Temple and Lehmann bounds for the smeared Cornell potential for bottomonium in the s wave

In the continuum in three dimensions, H = −0.2∇² + V(r), in GeV and GeV⁻¹, for two quarks of mass 5, with V(r) = −0.6 erf(2r)/r + 0.18r. Bound the lowest level E with ℓ = 0, using N-term polynomials in r times r e^(−1.25r) or in r² times r e^(−0.6r²) as reduced radial functions. Errors are relative to the kinetic energy.

Bounds are rounded outwards (lower ones down, upper ones up), and Temple's parameter ρ is rounded down. Errors and the gap come from the printed numbers.

Temple's bound, E ≥ ⟨H⟩ − σ²/(ρ − ⟨H⟩) with σ² = ⟨H²⟩ − ⟨H⟩², follows from (H − E)(H − ρ) ≥ 0. It needs a ρ above ⟨H⟩ and no higher than the rest of this sector's spectrum. Interval arithmetic shows V ≥ 0.5577 − 1.032/r. That Coulomb potential, a constant plus 0.2[−b/r] with b = 5.16, adds 0.2[−b²/(2n + 2)²] to that constant for n nodes. It therefore has its second level at 0.5577 + 0.2[−(5.16/4)²] ≈ 0.2249, so take ρ = 0.22. For reference, node counting gives −0.1194490 < E < −0.1194488, with a kinetic energy near 0.339. The tables give the N-term Ritz upper bound, that state's variance and Temple bound, and Lehmann's lower bound. Brackets give errors from the middle of the node count's interval.

For u = r e^(−1.25r), Hu/u = 0.5/r − 0.3125 + 0.18r − 0.6 erf(2r)/r. ⟨1/r⟩ = 5/4 = 1.25, ⟨r⟩ = 6/5 = 1.2 and ⟨erf(2r)/r⟩ ≈ 1.03380, so ⟨H⟩ ≈ −0.0917800. The square is 0.25/r² − 0.3125/r + 0.27765625 − 0.1125r + 0.0324r² − 0.6 erf(2r)/r² + 0.36 erf²(2r)/r² + 0.375 erf(2r)/r − 0.216 erf(2r), so ⟨H²⟩ ≈ 0.781250 − 0.390625 + 0.277656 − 0.135000 + 0.062208 − 1.044026 + 0.470516 + 0.387675 − 0.202821 ≈ 0.20683 and σ² ≈ 0.19841. Temple subtracts 0.19841/0.31178 ≈ 0.6364.
With u normalized and ru added, the matrices of 1, H and H² are S ≈ [[1, 1.2], [1.2, 1.92]], H ≈ [[−0.09178, −0.092793], [−0.092793, 0.185451]] and G ≈ [[0.206833, −0.118234], [−0.118234, 0.294159]]. From the unrounded entries, Ritz's equation is λ² − 0.483202λ − 0.0533985 ≈ 0. Lehmann's bound, the best Temple bound in the span, is the root below ρ of det(G − ρH − λ(H − ρS)), here λ² − 3.79198λ − 0.897518 ≈ 0.
N | Ritz | its σ² | its Temple bound | Lehmann
1 | −0.091 (8.4%) | 0.1984 | −0.729 (180%) | −0.729 (180%)
2 | −0.0927 (7.9%) | 0.240 | −0.861 (219%) | −0.224 (31%)
3 | −0.1100 (2.8%) | 0.0643 | −0.305 (55%) | −0.147 (8.1%)
4 | −0.1180 (0.43%) | 0.00650 | −0.138 (5.5%) | −0.1253 (1.7%)
6 | −0.119420 (0.0085%) | 0.00225 | −0.1261 (2.0%) | −0.1218 (0.69%)
8 | −0.119423 (0.0076%) | 0.00190 | −0.1251 (1.7%) | −0.1208 (0.40%)
At N = 8 (2.7 s), the Ritz state's innermost 1% of probability carries 91% of σ², and its outermost 1% carries under 1%.

For u = r e^(−0.6r²), Hu/u = 0.72 + 0.18r − 0.288r² − 0.6 erf(2r)/r. ⟨r⟩ = √30/(3√π) ≈ 1.03006, ⟨r²⟩ = 5/4 = 1.25 and ⟨erf(2r)/r⟩ ≈ 1.08411, so ⟨H⟩ ≈ −0.105055. The square is 0.5184 + 0.2592r − 0.38232r² − 0.10368r³ + 0.082944r⁴ + 0.36 erf²(2r)/r² − 0.864 erf(2r)/r − 0.216 erf(2r) + 0.3456r erf(2r), so ⟨H²⟩ ≈ 0.5184000 + 0.2669927 − 0.4779000 − 0.1779952 + 0.2160000 + 0.4827347 − 0.9366725 − 0.2050311 + 0.3482500 ≈ 0.034779 and σ² ≈ 0.023742. Temple subtracts 0.023742/0.32506 ≈ 0.07304.
Adding r²u gives S ≈ [[1, 1.25], [1.25, 2.60417]], H ≈ [[−0.105055, −0.145581], [−0.145581, 0.434339]] and G ≈ [[0.0347787, 0.0499163], [0.0499163, 0.546669]]. From the unrounded entries, Ritz's equation is λ² − 0.503722λ − 0.0641506 ≈ 0. Lehmann's is λ² − 0.650251λ − 0.147149 ≈ 0.
N | Ritz | its σ² | its Temple bound | Lehmann
1 | −0.105 (4.3%) | 0.02374 | −0.179 (18%) | −0.179 (18%)
2 | −0.105 (4.3%) | 0.0241 | −0.180 (18%) | −0.178 (17%)
3 | −0.1180 (0.43%) | 0.00546 | −0.135 (4.6%) | −0.134 (4.3%)
4 | −0.1181 (0.40%) | 0.00464 | −0.132 (3.7%) | −0.131 (3.4%)
6 | −0.11924 (0.062%) | 0.00117 | −0.1227 (0.96%) | −0.1225 (0.90%)
8 | −0.119405 (0.013%) | 0.000349 | −0.12044 (0.29%) | −0.12037 (0.27%)
At N = 8 (2.9 s), the Ritz state's innermost 1% of probability carries 18% of σ², and its outermost 1% carries 11%. The node count's ρ = 0.435 would take Lehmann's bound to −0.11999 (0.16%).

With ρ = 0.22, the tables give at best −0.12037 ≤ E ≤ −0.119423, a gap of 0.28%.